Young-diagram inequalities for an SU(3) strip with three sites, one triangle and one pendant site per cell

For each n ∈ ℤ, the sites aₙ, bₙ and cₙ have three states (colours), P swaps two sites, and

H = Σₙ [P(aₙ, bₙ) + P(aₙ, cₙ) + P(cₙ, aₙ₊₁) + P(aₙ, aₙ₊₁)].

Bound the ground-state energy per cell, e, in exact rationals.

Bounds and percentage ranges are rounded outwards (lower ends down, upper ends up), but values after ≈ are rounded to the nearest. The gap and percentages come from the printed bounds.

Averaged over n, let x = ⟨P(aₙ, bₙ)⟩, y = ⟨P(aₙ, cₙ) + P(cₙ, aₙ₊₁)⟩/2 and z = ⟨P(aₙ, aₙ₊₁)⟩, so that e = x + 2y + z. A block here is two groups of sites, with one coupling inside each and one between them. The sum P(A) of all swaps in a group equals Σ(column − row) over the boxes of its Young diagram, which has at most three rows and is written by row lengths. The swaps across are P(A; B) = P(A ∪ B) − P(A) − P(B), and α⊗β → γ gives the diagrams of A, B and A ∪ B. A block's lowest level, averaged over its images under the lattice's symmetries, is a linear inequality on the means, and a linear program combines these.

Single bonds give x ≥ −1, y ≥ −1 and z ≥ −1, so e ≥ −1 − 2 − 1 = −4. Such blocks of three gain nothing in x, y and z alone.

Blocks of four sites:
- P(c₁, b₂, c₂; a₂) is least for [21]⊗[1] → [211], at −2 − 0 = −2, so x + 2y ≥ −2 (the last optimum had −3).
- P(b₁, c₁, a₂; a₁) is least for [21]⊗[1] → [211], at −2 − 0 = −2, so x + y + z ≥ −2 (was −3).
- P(c₁, c₂, a₃; a₂) is least for [21]⊗[1] → [211], at −2 − 0 = −2, so 2y + z ≥ −2 (was −3).
Then e = (1/3)(x + 2y) + (2/3)(x + y + z) + (1/3)(2y + z) ≥ −2/3 − 4/3 − 2/3 = −8/3 ≈ −2.6667. An optimal point is x = −2/3, y = −2/3, z = −2/3.

Blocks of five sites:
- P(c₁, b₂, c₂, a₃; a₂) is least for [22]⊗[1] → [221], at −2 − 0 = −2, tied with [31]⊗[1] → [311], so x + 2y + z ≥ −2 (was −8/3).
Then e = (x + 2y + z) ≥ −2. An optimal point is x = −1, y = −1/2, z = 0. Such blocks of six gain nothing in x, y and z alone.

All two-group blocks of up to six among seven consecutive sites (ordered a₁, b₁, c₁, a₂, …), with 13 unknowns, stay at −2.

From above, take products of antisymmetrized blocks. A swap is −1 inside one, and between blocks its mean is the chance of equal colours. Periods of 1, 2, 3 and 4 cells were searched.
- Single sites, repeated every two cells: give colour 1 to a₁, b₂, colour 2 to b₁, c₁, c₂ and colour 3 to a₂. Then x = 0, y = 0 and z = 0, so e ≤ 0.
- Pairs, repeated every cell: antisymmetrize a₁b₁ in colours {1, 2}; give colour 3 to c₁. Then x = −1, y = 0 and z = 1/2, so e ≤ −1/2 = −0.5.
- Up to three sites, repeated every cell: antisymmetrize a₁b₁c₁ in a singlet. Then x = −1, y = (1/3 − 1)/2 = −1/3 and z = 1/3, so e ≤ −4/3 ≈ −1.3333.

Numerically, weighted clusters of 9 sites certify e ≥ −1.787 (1 s for the best cluster tried), and a matrix-product state of bond dimension 32 certifies e ≤ −1.711 (4 s). The gap between the rational bounds −2 and −4/3 is 0.667, about 22% of the best upper bound's depth below the infinite-temperature energy of 4/3. By the numerical bounds, the rational lower bound's own error is 31 to 44% of that gap.

The matrix-product state has x = −0.677, y = −0.511 and z = −0.012 (uncertified).

With coupling J on the z bonds, e = x + 2y + Jz. Other blocks then matter too:
- P(a₁, c₁, b₂, c₂, a₃; a₂) is least for [32]⊗[1] → [321], at 0 − 2 = −2, tied with [41]⊗[1] → [411], so x + 2y + 2z ≥ −2.

J | optimal x, y, z | e ≥
0 to 2 | −1, −1/2, 0 | −2
2 to 4 | 0, 0, −1 | −J